Raising a lower bound with cutting planes, one fixed square at a time: 4 electrons in 4 orbitals of the cation [C+]1=NN1 with its C–N2 bond stretched to 1.80 Å

The cation CHN₂⁺ (SMILES [C+]1=NN1, with its heavy atoms numbered from the left), with its C–N2 bond stretched from 1.39 to 1.80 Å. Bond lengths in Å: N2–N3 1.23. We keep 4 electrons in 4 localized RHF/cc-pVDZ orbitals, and freeze the other 16. Filled in the mean field: 1 = π(N2–N3), 2 = s(C). Empty: 3 = p(C), 4 = π*(N2–N3).

Let a_p and b_p remove an up and a down electron from orbital p, and E_pq = a_p†a_q + b_p†b_q. Then H = Σ h_pq E_pq + ½ Σ (pq|rs) (E_pq E_rs − δ_qr E_ps) is defined by these rounded integrals, with h_pq = h_qp and (pq|rs) = (qp|rs) = (rs|pq). Any others are set to zero. That can drop small repulsion integrals, apart from their mean field, which we add to h. With that and the rounding, this H is only a model of the active space. Energies are in millihartree.
h11 = −2075, h22 = −2166, h33 = −1895, h44 = −1530, h13 = −69, h14 = 103, h34 = 17
(11|11) = 543, (11|22) = 305, (11|33) = 377, (11|44) = 490, (22|22) = 655, (22|33) = 558, (22|44) = 256, (33|33) = 578, (33|44) = 308, (44|44) = 627
(12|12) = 8, (13|13) = 57, (14|14) = 125, (23|23) = 101, (34|34) = 17
(11|13) = −68, (11|14) = −60, (11|34) = 33, (22|13) = 82, (22|14) = −22, (22|34) = −11, (33|13) = 67, (33|14) = −42, (33|34) = −2, (44|13) = −66, (44|14) = 77, (44|34) = −8
(12|23) = 26, (13|14) = 20, (13|34) = −19, (14|34) = −41, (23|24) = −5

E₀ is the lowest energy of this finite-basis H for N↑ = 2 up and N↓ = 2 down electrons. Write u_p = a_p†a_p and d_p = b_p†b_p for the occupations. ⟨H⟩ is linear in the moments, the expectation values of normal-ordered products, which make up the reduced density matrices (RDMs). As H is real, we can take the state to be real, so that a product and its adjoint have the same moment. We also average every state over exchanging up and down, so that ⟨d1⟩ = ⟨u1⟩ and so on. Minimizing ⟨H⟩ over all values of the moments that meet a chosen set of necessary conditions is a semidefinite program, and gives a lower bound (the variational 2-RDM method, or bootstrap).

The N-representability conditions that we impose are:
- Sum rules: ⟨(N↑ − 2)X⟩ = ⟨(N↓ − 2)X⟩ = 0, where X is 1, a_p†a_q or b_p†b_q.
- The square O†O has ⟨O†O⟩ ≥ 0 for every real combination O of the operators in a chosen basis, so that their moment matrix ⟨A†B⟩ is positive semidefinite. It has a block for each way of changing N↑ and N↓, up to exchanging them: a†a (with b†b and 1), a†b, aa, ba, a†a†, a†b†, a and a†. Complete blocks give the P (pair), Q (hole pair) and G (particle–hole) conditions.

For a cubic operator O, the three-body terms cancel in the anticommutator {O†, O} = O†O + OO†, which we take as its square. So ⟨{O†, O}⟩ ≥ 0 is one more condition on the same moments (Erdahl). Cubic operators in the basis get blocks of their own, with entries ⟨{A†, B}⟩. The blocks are a†aa (with b†ba) and b†aa, which if complete give the T2 condition, and aaa and baa, which give T1.

This H is small enough to diagonalize, so we do that first. To make a trial state, we take the main kets of the exact lowest state, and optimize and round their amplitudes. This trial state, which we don't normalize, gives an upper bound. In its kets, pq creates the singlet pair a_p†b_q† + a_q†b_p†, and pp creates a_p†b_p†.
ψ = 500|11 22⟩ − 78|11 33⟩ − 67|22 44⟩ − 19|22 33⟩ + 17|14 22⟩ − 12|22 34⟩ + 11|33 44⟩ + 9|11 34⟩ − 7|13 22⟩ − 5|14 33⟩ + 4|13 44⟩
Its energy is U ≈ −6115.900, and its correlation energy, counted from its first ket, is 36. The orbitals hold 1.96, 1.95, 0.05 and 0.04 electrons. By the gap we mean U minus the lower bound, and by a gain or loss a rise or fall of the lower bound. We also use E₀ to judge our progress and decide when to stop.

We start with every linear and quadratic operator in the basis. The bound is then −6118.130.

Instead of enlarging the basis, we now add cutting planes: single conditions ⟨{O†, O}⟩ ≥ 0, in which O has up to 5 terms with fixed coefficients. The most violated cut on a few operators is the lowest eigenvector of their moment matrix at the minimizer. We also try 1 − θ times that matrix plus θ times the trial state's, which favours an O that nearly annihilates ψ. The eigenvectors are scaled and rounded to integers.

If the square averages to −v at the minimizer and to s in ψ, then moving the minimizer a fraction v/(v + s) of the way to ψ satisfies the cut. So its gain has the ceiling gap × v/(v + s). At each step we search the cubic operators for small sets that give a violated cut, and shortlist up to ten by cheap estimates that use ψ. We make their cuts for θ = 0, 0.5, 0.8 and 0.95, and discard any that the minimizer satisfies. We try the rest by solving again, and keep the best. Those that we show or work through are picked afterwards: the winner, and a random sample that favours cuts from the same set. Choices are made before rounding, and ties or very near ties are broken arbitrarily. Gains, losses and computed bounds follow from the rounded gaps, so a very small gain or loss shows as zero. Moments, matrix entries, weights and other diagnostics are each rounded from unrounded values, so they can disagree in the last digits, or show as zero when small. Numbers are computed in floating point unless they are called proved. Proved bounds are rounded outwards, and the windows between them come from the printed numbers, as do percentages. By the minimizer we mean the optimal moments, taken near their analytic centre if they aren't unique.

The dual solution is a certificate: it writes ⟨H⟩ as the bound plus nonnegative terms, such as weighted squares. A term's slack is its value in ψ, so the slacks add up to the gap and show where the bound, or ψ, falls short. In a tight certificate, an operator's square can therefore have a large weight only if the operator nearly annihilates ψ. A certificate's split into squares isn't unique, so squares that we quote in different places can come from different splits.

Step 1. The gap is 2.230. We try 22 cuts, and show 7.
Slack in each block or other part of the certificate, leaving out any that rounds to zero: a†a 0.91, a†b 0.50, ba 0.42, a†b† 0.40.
The minimizer has ⟨u3d4⟩ = 0.013 (0.001 in ψ) and ⟨d1a1†a3⟩ = −0.008 (−0.013 in ψ; coefficient −272 in ⟨H⟩, counting every term with this moment). For A = b3†a4a1, B = b1†a4a1, C = b3†a4a3 and D = b1†a4a3,
⟨{A†, A}⟩ = ⟨u3⟩ + ⟨u1u4⟩ − ⟨u1d3⟩ − ⟨u3d4⟩ = 0.0025
⟨{A†, B}⟩ = ⟨a1†a3⟩ − ⟨d1a1†a3⟩ − ⟨d4a1†a3⟩ = −0.00245, ⟨{B†, B}⟩ = ⟨u1⟩ + ⟨u1u4⟩ − ⟨u1d1⟩ − ⟨u1d4⟩ = −0.0002
⟨{A†, C}⟩ = ⟨u4a1†a3⟩ − ⟨d3a1†a3⟩ = 0.00218, ⟨{B†, C}⟩ = −⟨a1†b3†b1a3⟩ = −0.0001, ⟨{C†, C}⟩ = ⟨u3⟩ + ⟨u3u4⟩ − ⟨u3d3⟩ − ⟨u3d4⟩ = 0
⟨{A†, D}⟩ = −⟨a1†b1†b3a3⟩ = 0.0537, ⟨{B†, D}⟩ = −⟨d1a1†a3⟩ + ⟨u4a1†a3⟩ = 0.0107, ⟨{C†, D}⟩ = ⟨a1†a3⟩ − ⟨d3a1†a3⟩ − ⟨d4a1†a3⟩ = −0.011, ⟨{D†, D}⟩ = ⟨u1⟩ − ⟨u1d3⟩ − ⟨u1d4⟩ + ⟨u3u4⟩ = 0.97
In ψ, these entries are 0.0014; 0.0005, 0.00025; −0.0005, −0.00025, 0.0002; 0.0362, 0.0135, −0.0135, 0.954.
θ | O | ⟨{O†, O}⟩ | in ψ | ceiling | gain
0 | 11A + 8B − 7C − D | −1.0 | 0.14 | 1.96 | 0.840
0.5 | 13A + 10B − 8C − D | −1.5 | 0.08 | 2.12 | 1.026
0.8 | 15A + 11B − 9C − D | −1.9 | 0.04 | 2.18 | 1.084
0.95 | 17A + 10B − 9C − D | −2.0 | 0.02 | 2.21 | 1.093
0 | 12 d2a2 − 11 d1a2 − 9 u3a2 − 9 d3a2 + 5 b2†b3a3 | −4.3 | 3.0 | 1.31 | 0.356
0.5 | 8 b4†a3a2 + 5 b3†a4a2 − b2†a4a3 | −0.57 | 0.20 | 1.65 | 0.709
0.5 | 13 b3a3a2 + 10 b1a3a2 − 8 b3a2a1 − b1a2a1 | −1.5 | 0.08 | 2.12 | 1.026
We keep the square of 17 b3†a4a1 + 10 b1†a4a1 − 9 b3†a4a3 − b1†a4a3. To see why b3†a4a1 and b1†a4a3 go together, note that (b3†a4a1)†|22 33⟩ = −(b1†a4a3)†|11 22⟩. These kets have amplitudes −19 and 500 in ψ, so they cancel in the adjoint of b3†a4a1 − 0.038 b1†a4a3. Its square averages to 0.000001 in ψ, against 0.0014 for b3†a4a1 alone.

Step 2. The gap is 1.137. We try 16 cuts, and show 6.
Slack by part: a†a 0.32, a†b 0.30, ba 0.35, a†b† 0.15, cuts 0.02.
The minimizer has ⟨u3d4⟩ = 0.010 (0.001 in ψ) and ⟨u2u4⟩ = 0.012 (0.019 in ψ). For A = b4†a3a2, B = b3†a4a2 and C = b2†a4a3,
⟨{A†, A}⟩ = ⟨u4⟩ + ⟨u2u3⟩ − ⟨u2d4⟩ − ⟨u3d4⟩ = −0.0003
⟨{A†, B}⟩ = −⟨a3†b3†b4a4⟩ = −0.0055, ⟨{B†, B}⟩ = ⟨u3⟩ + ⟨u2u4⟩ − ⟨u2d3⟩ − ⟨u3d4⟩ = 0.0293
⟨{A†, C}⟩ = ⟨a2†b2†b4a4⟩ = 0.004, ⟨{B†, C}⟩ = −⟨a2†b2†b3a3⟩ = 0.158, ⟨{C†, C}⟩ = ⟨u2⟩ − ⟨u2d3⟩ − ⟨u2d4⟩ + ⟨u3u4⟩ = 0.97
In ψ, these entries are 0.0016; −0.00485, 0.0415; −0.001, 0.152, 0.96.
θ | O | ⟨{O†, O}⟩ | in ψ | ceiling | gain
0 | 8A + 6B − C | −0.48 | 0.28 | 0.72 | 0.161
0.5 | 13A + 6B − C | −0.88 | 0.17 | 0.95 | 0.416
0.8 | 17A + 6B − C | −1.2 | 0.14 | 1.02 | 0.492
0.95 | 19A + 6B − C | −1.4 | 0.14 | 1.03 | 0.479
0 | 8 b4a4a1 − 6 b3a3a1 − b2a2a1 | −0.48 | 0.28 | 0.72 | 0.161
0 | b3a3a2 − b3a4a2 | −0.0038 | 0.00050 | 1.00 | 0.143
We keep the square of 17 b4†a3a2 + 6 b3†a4a2 − b2†a4a3. Note that (b3†a4a2)†|11 33⟩ = −(b2†a4a3)†|11 22⟩. These kets have amplitudes −78 and 500 in ψ, so they cancel in the adjoint of b3†a4a2 − 0.16 b2†a4a3. Its square averages to 0.017 in ψ, against 0.042 for b3†a4a2 alone.

Step 3. The gap is 0.645. We try 18 cuts, and show 7.
Slack by part: a†a 0.07, a†b 0.12, ba 0.19, a†b† 0.12, cuts 0.15.
Terms with most slack, taking at most one from each block: the square of b4a4 + 0.6 b3a3 − 0.55 b4a1 − 0.55 b1a4 + … with weight 174 has 0.15; the square of b4†a3a2 + 0.35 b3†a4a2 − 0.06 b2†a4a3 with weight 281 has 0.13.
The minimizer has ⟨d1a3†a4⟩ = −0.0050 (−0.0031 in ψ; coefficient 132 in ⟨H⟩) and ⟨u1d3⟩ = 0.0223 (0.0239 in ψ). For A = b3†b1a3, B = b3†b1a4 and C = u2a3,
⟨{A†, A}⟩ = ⟨u3⟩ − ⟨u1u3⟩ + ⟨u1d3⟩ − ⟨u3d3⟩ = 0.00144
⟨{A†, B}⟩ = ⟨d1a3†a4⟩ − ⟨d3a3†a4⟩ = −0.00418, ⟨{B†, B}⟩ = ⟨u3⟩ − ⟨u1u3⟩ + ⟨u1d4⟩ − ⟨u3d4⟩ = 0.0040
⟨{A†, C}⟩ = ⟨d2a1†a3⟩ = −0.0226, ⟨{B†, C}⟩ = 0, ⟨{C†, C}⟩ = ⟨u2⟩ = 0.97
In ψ, these entries are 0.00135; −0.0014, 0.00282; −0.0136, 0, 0.98.
θ | O | ⟨{O†, O}⟩ | in ψ | ceiling | gain
0 | 28A + 20B + C | −2.2 | 0.84 | 0.47 | 0.098
0.5 | 35A + 23B + C | −3.5 | 0.92 | 0.51 | 0.108
0.8 | 40A + 25B + C | −4.4 | 1.0 | 0.53 | 0.109
0.95 | 40A + 23B + C | −4.1 | 1.0 | 0.52 | 0.106
0 | b3†a3a1 + b3†a4a1 | −0.0030 | 0.00050 | 0.55 | 0.138
0.5 | 3 b3†a4a3 + 2 b4†a4a3 | −0.017 | 0.0007 | 0.62 | 0.114
0.5 | 3 b3a2a1 + 2 b4a2a1 | −0.017 | 0.0007 | 0.62 | 0.114
We keep the square of b3†a3a1 + b3†a4a1. Since b3†a4a1 takes an electron from the nearly empty π*(N2–N3), and its adjoint puts an electron into the nearly full π(N2–N3), both nearly annihilate ψ, and its square averages to only 0.0014 there.

Step 4. The gap is 0.507. We try 18 cuts, and show 5.
The minimizer has ⟨d2a1†a3⟩ = −0.022 (−0.014 in ψ; coefficient 328 in ⟨H⟩) and ⟨d1a3†a4⟩ = −0.0045 (−0.0031 in ψ; coefficient 132 in ⟨H⟩). For A = b1a3a2, B = b1a4a2 and C = b3a3a2,
⟨{A†, A}⟩ = 1 − ⟨u1⟩ − ⟨u2⟩ − ⟨u3⟩ + ⟨u1d2⟩ + ⟨u1d3⟩ + ⟨u2u3⟩ = 0.00036
⟨{A†, B}⟩ = −⟨a3†a4⟩ + ⟨d1a3†a4⟩ + ⟨u2a3†a4⟩ = −0.001455, ⟨{B†, B}⟩ = 1 − ⟨u1⟩ − ⟨u2⟩ − ⟨u4⟩ + ⟨u1d2⟩ + ⟨u1d4⟩ + ⟨u2u4⟩ = 0.0016
⟨{A†, C}⟩ = −⟨a1†a3⟩ + ⟨d2a1†a3⟩ + ⟨d3a1†a3⟩ = 0.0003, ⟨{B†, C}⟩ = ⟨a1†b4†b3a3⟩ = −0.00139, ⟨{C†, C}⟩ = 1 − ⟨u2⟩ − 2⟨u3⟩ + ⟨u2u3⟩ + ⟨u2d3⟩ + ⟨u3d3⟩ = 0.00152
In ψ, these entries are 0.000248; −0.00053, 0.001197; 0.000507, −0.001232, 0.00138.
θ | O | ⟨{O†, O}⟩ | in ψ | ceiling | gain
0 | 2A + 2B + C | −0.0066 | 0.00002 | 0.51 | 0.049
0.95 | 5A + 4B + 2C | −0.034 | 0.0001 | 0.51 | 0.047
0.5 | 31 b1†a2a1 − 28 b2†a4a1 − 8 b1†a4a2 − 8 b2†a3a1 + b2†a4a3 | −1.6 | 0.23 | 0.44 | 0.109
0.8 | 4 b1†a4a1 − 3 b1†a3a1 + 2 b3†a4a1 − b4†a4a1 | −0.026 | 0.0003 | 0.50 | 0.061
0.8 | 40 b1a4a3 − 32 b2a3a2 + 9 b1a3a1 + 9 b2a4a2 + b2a2a1 | −2.1 | 0.16 | 0.47 | 0.107
We keep the square of 31 b1†a2a1 − 28 b2†a4a1 − 8 b1†a4a2 − 8 b2†a3a1 + b2†a4a3. Since b2†a4a1 takes an electron from the nearly empty π*(N2–N3), and its adjoint puts an electron into the nearly full π(N2–N3), both nearly annihilate ψ, and its square averages to only 0.0025 there.

Step 5. The gap is 0.398. We try 19 cuts, and show 4.
The minimizer has ⟨d1a3†a4⟩ = −0.0041 (−0.0031 in ψ; coefficient 132 in ⟨H⟩) and ⟨u1d4⟩ = 0.0021 (0.0016 in ψ). For A = b1†a4a1 and B = b1†a3a1,
⟨{A†, A}⟩ = ⟨u1⟩ + ⟨u1u4⟩ − ⟨u1d1⟩ − ⟨u1d4⟩ = 0.00017
⟨{A†, B}⟩ = ⟨u1a3†a4⟩ − ⟨d1a3†a4⟩ = 0.00116, ⟨{B†, B}⟩ = ⟨u1⟩ + ⟨u1u3⟩ − ⟨u1d1⟩ − ⟨u1d3⟩ = 0.00144
In ψ, these entries are 0.000248; 0.00053, 0.0012.
θ | O | ⟨{O†, O}⟩ | in ψ | ceiling | gain
0 | 2A − B | −0.0025 | 0.00007 | 0.39 | 0.022
0.8 | 40 b4†a3a2 + 12 b3†a4a2 + 3 b1†a4a2 + 2 b2†a3a1 − 2 b2†a4a3 | −0.93 | 0.10 | 0.36 | 0.158
0.5 | 20 b4†a3a2 + 6 b3†a4a2 + 2 b1†a4a2 − b2†a4a3 | −0.20 | 0.082 | 0.282 | 0.098
0.5 | 19 b4a4a1 − 6 b3a3a1 − 2 b1a3a1 − b2a2a1 − b2a4a2 | −0.23 | 0.045 | 0.33 | 0.109
We keep the square of 40 b4†a3a2 + 12 b3†a4a2 + 3 b1†a4a2 + 2 b2†a3a1 − 2 b2†a4a3.

Step 6. The gap is 0.240. We try 22 cuts, and show 6.
Terms with most slack: the square of b4a4 + 0.81 b3a3 − 0.27 b4a1 − 0.27 b1a4 + … with weight 169 has 0.043; the square of b3†a3a1 + b3†a4a1 with weight 71 has 0.035; the square of a1†b1† + 0.13 a4†b4† − 0.07 a2†b2† − 0.04 a1†b3† + … with weight 269 has 0.027.
The minimizer has ⟨u1u3⟩ = 0.0230 (0.0236 in ψ) and ⟨u1a3†a4⟩ = −0.0030 (−0.0026 in ψ; coefficient 52 in ⟨H⟩). For A = b3†a3a1 and B = b3†a4a1,
⟨{A†, A}⟩ = ⟨u3⟩ + ⟨u1u3⟩ − ⟨u1d3⟩ − ⟨u3d3⟩ = 0.00077
⟨{A†, B}⟩ = ⟨u1a3†a4⟩ − ⟨d3a3†a4⟩ = −0.001334, ⟨{B†, B}⟩ = ⟨u3⟩ + ⟨u1u4⟩ − ⟨u1d3⟩ − ⟨u3d4⟩ = 0.00190
In ψ, these entries are 0.00086; −0.00087, 0.00138.
θ | O | ⟨{O†, O}⟩ | in ψ | ceiling | gain
0 | 3A + 2B | −0.0015 | 0.0028 | 0.084 | 0.011
0.8 | 17 b1†a3a2 − 14 b1†a2a1 − 10 b3†a3a2 + b3†a2a1 + b3†a4a2 | −0.34 | 0.067 | 0.200 | 0.036
0 | 3 b1†a4a1 + 3 b3†a3a1 + 2 b3†a4a1 | −0.012 | 0.0029 | 0.193 | 0.033
0 | 2 b3†a4a3 + b4†a4a3 | −0.0022 | 0.00007 | 0.233 | 0.017
0.95 | 23 b1a4a1 − 19 b1a4a3 + 8 b3a4a1 + b3a3a1 + b3a4a3 | −0.15 | 0.067 | 0.166 | 0.003
0.8 | 4 b1a3a2 − 3 b3a4a2 + b3a3a2 | −0.010 | 0.0009 | 0.220 | 0.018
We keep the square of 17 b1†a3a2 − 14 b1†a2a1 − 10 b3†a3a2 + b3†a2a1 + b3†a4a2. Note that b1†a3a2|22 33⟩ = b3†a2a1|11 22⟩. These kets have amplitudes −19 and 500 in ψ, so they cancel in b1†a3a2 + 0.038 b3†a2a1. Its square averages to 0.00086 in ψ, against 0.0022 for b1†a3a2 alone.

Step 7. The gap is 0.204. We try 19 cuts, and show 4.
The minimizer has ⟨d1a3†a4⟩ = −0.0037 (−0.0031 in ψ; coefficient 132 in ⟨H⟩) and ⟨d2a3†a4⟩ = 0.0031 (0.0035 in ψ; coefficient −44 in ⟨H⟩). For A = b3a2a1 and B = b4a2a1,
⟨{A†, A}⟩ = 1 − ⟨u1⟩ − ⟨u2⟩ − ⟨u3⟩ + ⟨u1u2⟩ + ⟨u1d3⟩ + ⟨u2d3⟩ = 0.00024
⟨{A†, B}⟩ = −⟨a3†a4⟩ + ⟨d1a3†a4⟩ + ⟨d2a3†a4⟩ = −0.00093, ⟨{B†, B}⟩ = 1 − ⟨u1⟩ − ⟨u2⟩ − ⟨u4⟩ + ⟨u1u2⟩ + ⟨u1d4⟩ + ⟨u2d4⟩ = 0.0015
In ψ, these entries are 0.000248; −0.00053, 0.0012.
θ | O | ⟨{O†, O}⟩ | in ψ | ceiling | gain
0 | 2A + B | −0.0013 | 0.00007 | 0.194 | 0.012
0.95 | 7A + 3B | −0.014 | 0.0007 | 0.194 | 0.011
0.8 | 40 b3†a3a1 + 29 b3†a4a1 − 5 b4†a3a1 − b1†a4a3 | −1.0 | 0.04 | 0.196 | 0.042
0.5 | 3 b1a3a2 − 3 b3a4a2 + b3a3a2 | −0.0036 | 0.00092 | 0.162 | 0.011
We keep the square of 40 b3†a3a1 + 29 b3†a4a1 − 5 b4†a3a1 − b1†a4a3.

Step 8. The gap is 0.162. We try 22 cuts, and show 8.
Terms with most slack: the square of b4†a3a2 + 0.3 b3†a4a2 + 0.08 b1†a4a2 + 0.05 b2†a3a1 + … with weight 485 has 0.030; the square of b4a4 + 0.74 b3a3 − 0.22 b4a1 − 0.22 b1a4 + … with weight 205 has 0.025; the square of a1†b1† − 0.16 a2†b2† + 0.13 a4†b4† − 0.03 a1†b3† + … with weight 254 has 0.023.
The minimizer has ⟨u4d4⟩ = 0.0181 (0.0177 in ψ). For A = b3†a4a3, B = b4†a4a3 and C = b3†a4a1,
⟨{A†, A}⟩ = ⟨u3⟩ + ⟨u3u4⟩ − ⟨u3d3⟩ − ⟨u3d4⟩ = 0.00022
⟨{A†, B}⟩ = ⟨a3†a4⟩ − ⟨d3a3†a4⟩ − ⟨d4a3†a4⟩ = −0.00056, ⟨{B†, B}⟩ = ⟨u4⟩ + ⟨u3u4⟩ − ⟨u3d4⟩ − ⟨u4d4⟩ = 0.00131
⟨{A†, C}⟩ = ⟨u4a1†a3⟩ − ⟨d3a1†a3⟩ = −0.00032, ⟨{B†, C}⟩ = −⟨a1†b4†b3a3⟩ = 0.00124, ⟨{C†, C}⟩ = ⟨u3⟩ + ⟨u1u4⟩ − ⟨u1d3⟩ − ⟨u3d4⟩ = 0.00120
In ψ, these entries are 0.000248; −0.00053, 0.0011973; −0.000507, 0.0012316, 0.001376.
θ | O | ⟨{O†, O}⟩ | in ψ | ceiling | gain
0 | 3A + 3B − 2C | −0.0026 | 0.00028 | 0.146 | 0.004
0.8 | 7A + 6B − 3C | −0.010 | 0.0001 | 0.160 | 0.003
0.95 | 11A + 9B − 4C | −0.020 | <0.0001 | 0.162 | 0.002
0.8 | 40 b1†a2a1 − 30 b2†a4a1 − 9 b1†a4a2 − 8 b2†a3a1 + b2†a4a3 | −0.17 | 0.19 | 0.077 | 0.006
0.8 | 11 b3†a4a1 − 9 b4†a4a3 − 8 b4†a4a1 − 5 b1†a3a1 − 2 b4†a3a1 | −0.044 | 0.0011 | 0.158 | 0.010
0.8 | 6 b4†a4a3 − 5 b3†a4a1 + 5 b4†a4a1 + b4†a3a1 | −0.011 | <0.0001 | 0.162 | 0.010
0.5 | 40 b1a4a3 − 31 b2a3a2 + 9 b1a3a1 + 8 b2a4a2 + b2a2a1 | −0.19 | 0.19 | 0.081 | 0.007
0.5 | 10 b3a3a2 − 9 b4a2a1 − 8 b4a3a2 + 5 b1a4a2 + 2 b4a4a2 | −0.039 | 0.0011 | 0.158 | 0.009
We keep the square of 11 b3†a4a1 − 9 b4†a4a3 − 8 b4†a4a1 − 5 b1†a3a1 − 2 b4†a3a1.

Step 9. The gap is 0.152. We try 16 cuts, and show 5.
The minimizer has ⟨d1a3†a4⟩ = −0.00337 (−0.00313 in ψ; coefficient 132 in ⟨H⟩) and ⟨u4⟩ = 0.0203 (0.0198 in ψ). For A = b3a2a1, B = b4a2a1 and C = b1a2a1,
⟨{A†, A}⟩ = 1 − ⟨u1⟩ − ⟨u2⟩ − ⟨u3⟩ + ⟨u1u2⟩ + ⟨u1d3⟩ + ⟨u2d3⟩ = 0.000245
⟨{A†, B}⟩ = −⟨a3†a4⟩ + ⟨d1a3†a4⟩ + ⟨d2a3†a4⟩ = −0.000678, ⟨{B†, B}⟩ = 1 − ⟨u1⟩ − ⟨u2⟩ − ⟨u4⟩ + ⟨u1u2⟩ + ⟨u1d4⟩ + ⟨u2d4⟩ = 0.001344
⟨{A†, C}⟩ = −⟨a1†a3⟩ + ⟨d1a1†a3⟩ + ⟨d2a1†a3⟩ = −0.0135, ⟨{B†, C}⟩ = −⟨a1†a4⟩ + ⟨d1a1†a4⟩ + ⟨d2a1†a4⟩ = 0.0339, ⟨{C†, C}⟩ = 1 − 2⟨u1⟩ − ⟨u2⟩ + ⟨u1u2⟩ + ⟨u1d1⟩ + ⟨u1d2⟩ = 0.95
In ψ, these entries are 0.000248; −0.000530, 0.00120; −0.0135, 0.0326, 0.95.
θ | O | ⟨{O†, O}⟩ | in ψ | ceiling | gain
0 | 40A + 32B − C | −0.11 | 0.21 | 0.052 | 0.001
0.5 | 40A + 33B − C | −0.14 | 0.18 | 0.067 | 0.001
0 | 40 b1†a2a1 − 35 b2†a4a1 − 10 b1†a4a2 − 9 b2†a3a1 + b2†a4a3 | −0.19 | 0.18 | 0.078 | 0.007
0.8 | 5 b3†a4a3 + 4 b4†a4a3 − 2 b3†a4a1 | −0.0059 | 0.00010 | 0.149 | 0.007
0.5 | 40 b1a4a3 − 32 b2a3a2 + 9 b1a3a1 + 9 b2a4a2 + b2a2a1 | −0.14 | 0.16 | 0.071 | 0.006
We keep the square of 40 b1†a2a1 − 35 b2†a4a1 − 10 b1†a4a2 − 9 b2†a3a1 + b2†a4a3.

Step 10. The gap is 0.145. We try 14 cuts, and show 6.
Slack by part: a†a 0.014, a†b 0.008, ba 0.028, a†b† 0.027, cuts 0.068.
The minimizer has ⟨u3d4⟩ = 0.00175 (0.00148 in ψ) and ⟨a3†a4⟩ = 0.00056 (0.00088 in ψ; coefficient 68 in ⟨H⟩). For A = b3†a4a3 and B = b4†a4a3,
⟨{A†, A}⟩ = ⟨u3⟩ + ⟨u3u4⟩ − ⟨u3d3⟩ − ⟨u3d4⟩ = 0.000333
⟨{A†, B}⟩ = ⟨a3†a4⟩ − ⟨d3a3†a4⟩ − ⟨d4a3†a4⟩ = −0.0007884, ⟨{B†, B}⟩ = ⟨u4⟩ + ⟨u3u4⟩ − ⟨u3d4⟩ − ⟨u4d4⟩ = 0.00137
In ψ, these entries are 0.0002478; −0.00053, 0.0011973.
θ | O | ⟨{O†, O}⟩ | in ψ | ceiling | gain
0 | 2A + B | −0.00045 | 0.000069 | 0.126 | 0.002
0.95 | 7A + 3B | −0.0045 | 0.00066 | 0.126 | 0.002
0 | 2 b3†a4a3 + b2†a3a2 + b4†a4a3 | −0.00068 | 0.000069 | 0.132 | 0.002
0 | 2 b3†a4a3 + 2 b4†a4a3 − b3†a4a1 | −0.0012 | 0.00002 | 0.143 | 0.007
0.8 | 2 b3a2a1 + b4a2a1 | −0.00045 | 0.000069 | 0.126 | 0.002
0.8 | 6 b3a2a1 + 5 b4a2a1 − 2 b3a3a2 | −0.0090 | 0.00010 | 0.143 | 0.006
We keep the square of 2 b3†a4a3 + 2 b4†a4a3 − b3†a4a1.

Step 11. The gap is 0.138. We try 10 cuts, and show 6.
For A = b2a3a1, B = b1a3a2 and C = b4a2a1,
⟨{A†, A}⟩ = 1 − ⟨u1⟩ − ⟨u2⟩ − ⟨u3⟩ + ⟨u1u3⟩ + ⟨u1d2⟩ + ⟨u2d3⟩ = 0.0000874
⟨{A†, B}⟩ = ⟨a1†b2†b1a2⟩ = 0.000079, ⟨{B†, B}⟩ = 1 − ⟨u1⟩ − ⟨u2⟩ − ⟨u3⟩ + ⟨u1d2⟩ + ⟨u1d3⟩ + ⟨u2u3⟩ = 0.000404
⟨{A†, C}⟩ = ⟨a2†b3†b2a4⟩ = −0.000143, ⟨{B†, C}⟩ = −⟨a1†b3†b1a4⟩ = 0.000695, ⟨{C†, C}⟩ = 1 − ⟨u1⟩ − ⟨u2⟩ − ⟨u4⟩ + ⟨u1u2⟩ + ⟨u1d4⟩ + ⟨u2d4⟩ = 0.00138
In ψ, these entries are 0; 0, 0.0002478; 0, 0.00053, 0.0011973.
θ | O | ⟨{O†, O}⟩ | in ψ | ceiling | gain
0 | 2A − 2B + C | −0.00064 | 0.000069 | 0.125 | 0.000
0.95 | 14A − 7B + 3C | −0.0073 | 0.00066 | 0.127 | 0.000
0 | 2 b1†a4a1 + 2 b2†a4a2 − 2 b4†a4a3 − b2†a2a1 + b3†a4a1 | −0.0023 | 0.00002 | 0.137 | 0.003
0.5 | 2 b1†a4a1 + 2 b2†a4a2 − 2 b4†a4a3 + b3†a4a1 | −0.0018 | 0.00002 | 0.136 | 0.003
0.8 | 2 b4a2a1 + 2 b2a3a1 − 2 b1a3a2 − b3a3a2 | −0.0018 | 0.00002 | 0.136 | 0.003
0.5 | 2 b4a2a1 + 2 b2a3a1 − 2 b1a3a2 − b3a3a2 + b2a4a3 | −0.0023 | 0.00002 | 0.137 | 0.003
We keep the square of 2 b1†a4a1 + 2 b2†a4a2 − 2 b4†a4a3 − b2†a2a1 + b3†a4a1.

Steps 12 to 18, showing only what we keep:
step | gap | θ | O | ⟨{O†, O}⟩ | in ψ | ceiling | gain
12 | 0.135 | 0.95 | 23 b3†a4a1 + 16 b1†a4a1 − 11 b3†a4a3 − 11 b4†a4a1 − b1†a4a3 | −0.092 | 0.0002 | 0.135 | 0.005
13 | 0.130 | 0.8 | 37 b4†a4a2 − 28 b2†a4a1 − 9 b1†a4a2 + 8 b3†a4a2 − 4 b2†a3a1 | −0.25 | 0.088 | 0.096 | 0.013
14 | 0.117 | 0 | 5 b4†a4a3 − 3 b3†a4a1 − 3 b4†a4a1 | −0.0037 | 0.00026 | 0.109 | 0.002
15 | 0.115 | 0.5 | 22 b3†a4a1 + 9 b1†a4a1 − b1†a4a3 | −0.033 | 0.0038 | 0.103 | 0.007
16 | 0.108 | 0 | 3 b3†a4a3 + 2 b2†a3a2 − 2 b3†a3a1 | −0.0021 | 0.00017 | 0.100 | 0.004
17 | 0.104 | 0 | b1†a3a1 + b3†a3a1 + b4†a4a1 − b4†a4a3 | −0.00034 | 0 | 0.104 | 0.001
18 | 0.103 | 0 | 35 b3†a4a3 − 20 b4†a4a1 − 19 b1†a3a1 − 6 b4†a3a1 + b1†a4a3 | −0.12 | 0.049 | 0.073 | 0.002

With 18 cuts, the bound is −6116.001 and the gap is 0.101. We stop here to keep the program small. These are the cuts' weights in the final certificate, and what each is now worth:
step | gain when added | weight now | loss if removed now
1 | 1.093 | 0.008 | 0.000
2 | 0.492 | 0 | 0.000
3 | 0.138 | 0 | 0.000
4 | 0.109 | 0 | 0.000
5 | 0.158 | 0.19 | 0.091
6 | 0.036 | 0.080 | 0.003
7 | 0.042 | 0.038 | 0.016
8 | 0.010 | 0 | 0.000
9 | 0.007 | 0 | 0.000
10 | 0.007 | 19 | 0.019
11 | 0.003 | 0.036 | 0.000
12 | 0.005 | 0.28 | 0.021
13 | 0.013 | 0.093 | 0.019
14 | 0.002 | 0 | 0.000
15 | 0.007 | 0.58 | 0.011
16 | 0.004 | 2.0 | 0.001
17 | 0.001 | 10 | 0.001
18 | 0.002 | 0.035 | 0.002
Putting the cuts' terms into the basis instead (23 more operators), so that the solver can choose the coefficients, leaves a gap of 0.023.

Completing every cubic block would leave a gap of 0.018.

The sum-of-squares certificate for the conditions that we chose, rounded to rational numbers and verified in exact arithmetic, proves E₀ ≥ −6116.002.

With the trial state, we have proved −6116.002 ≤ E₀ ≤ −6115.900, a window of 0.102, or 0.28% of ψ's correlation energy. Our earlier diagonalization gave E₀ ≈ −6115.919, so the lower bound is off by 0.083 and the upper by 0.019.